A renormalized lower bound for a spin-½ chain with XXZ, ZXX and XX terms

Each site n ∈ ℤ has a spin ½, with Pauli matrices Xₙ, Yₙ, Zₙ, and

H = Σₙ [XₙXₙ₊₁Zₙ₊₂ + ZₙXₙ₊₁Xₙ₊₂ − 0.5 XₙXₙ₊₁].

Bound the ground-state energy per site, e, by consistent marginals that a matrix-product tensor compresses.

Bounds are rounded outwards (lower ones down, upper ones up). Gaps come from the printed numbers.

Take the matrix-product state with A(↑) = [[−5, 3], [−3, −4]] and A(↓) = [[9, 2], [−2, 2]]. On the entries 11, 12, 22 of a symmetric M, its transfer map M → ΣAMAᵀ is [[106, 6, 13], [−3, 25, −8], [13, 16, 20]], with leading eigenvalue 107.51. Contracting with the left and right fixed points [[0.878, 0.044], [0.044, 0.122]] and [[0.878, −0.044], [−0.044, 0.122]] (shown rounded) gives ⟨XₙXₙ₊₁Zₙ₊₂⟩ = −0.43905, ⟨ZₙXₙ₊₁Xₙ₊₂⟩ = −0.43905 and ⟨XₙXₙ₊₁⟩ = 0.66361, so e ≤ −1.2099. Bond dimension χ = 48 gives e ≤ −1.2487. The best product state found has −1.1250, which puts the correlation energy at about 0.1237. Gaps to −1.2487, in brackets below, are fractions of that.

Minimizing the energy over density matrices of a window whose left and right marginals agree gives e ≥ −2.036 on 3 sites (636%), −1.50001 on 4 (203%), −1.289 on 5 (33%), −1.284 on 6 (29%), −1.265 on 7 (13%) and −1.2510 on 8 (1.9%), the last in 17 s.

Beyond six sites, keep only ω = (1⊗W⊗1)ρ(1⊗W⊗1)ᵀ, of side 4χ², where W sends the inner spins to the product of their matrices: ↑↑ → [[16, −27], [27, 7]], ↑↓ → [[−51, −4], [−19, −14]], ↓↑ → [[−51, 19], [4, −14]], ↓↓ → [[77, 22], [−22, 0]], and so on. If R and L multiply in one more spin's matrix on the right and on the left, the next length's ω′ ⪰ 0 has tr_right ω′ = (1⊗R)ω(1⊗R)ᵀ and tr_left ω′ = (L⊗1)ω(L⊗1)ᵀ. The state is also averaged over the rotation by π about z, which the six-site ρ must respect. The true state meets all these conditions whatever the tensor, so each entry below is a lower bound on e. A column ends when it stalls, closes the gap or grows costly.

sites | side of ρ | the tensor above | a χ = 3 tensor with energy −1.2471 | a χ = 4 tensor with energy −1.2477
8 | 256 | −1.271 (18%), 0.2 s | −1.2552 (5.3%), 0.5 s | −1.2528 (3.3%), 3 s
12 | 4096 | −1.271 (18%), 0.3 s | −1.2541 (4.4%), 1 s | −1.2514 (2.2%), 13 s
16 | 65536 | not run | −1.2541 (4.4%), 2 s | −1.2513 (2.1%), 22 s
24 | 2²⁴ | not run | not run | −1.2513 (2.1%), 57 s

With χ = 2, 3 or 4, compression by these tensors does no better than eight full sites. A random χ = 2 tensor gives −1.283 (28%) on 12 sites. Altogether −1.2510 ≤ e ≤ −1.2487. The lower bound comes from the uncompressed window of eight sites, and the upper from the state with χ = 48, by separate certificates that are not printed.

uncertified mean | optimum on 24 sites, χ = 4 | a trial state of large χ
XₙXₙ₊₁Zₙ₊₂ | −0.4745 | −0.4690
ZₙXₙ₊₁Xₙ₊₂ | −0.4745 | −0.4690
XₙXₙ₊₁ | 0.6045 | 0.6216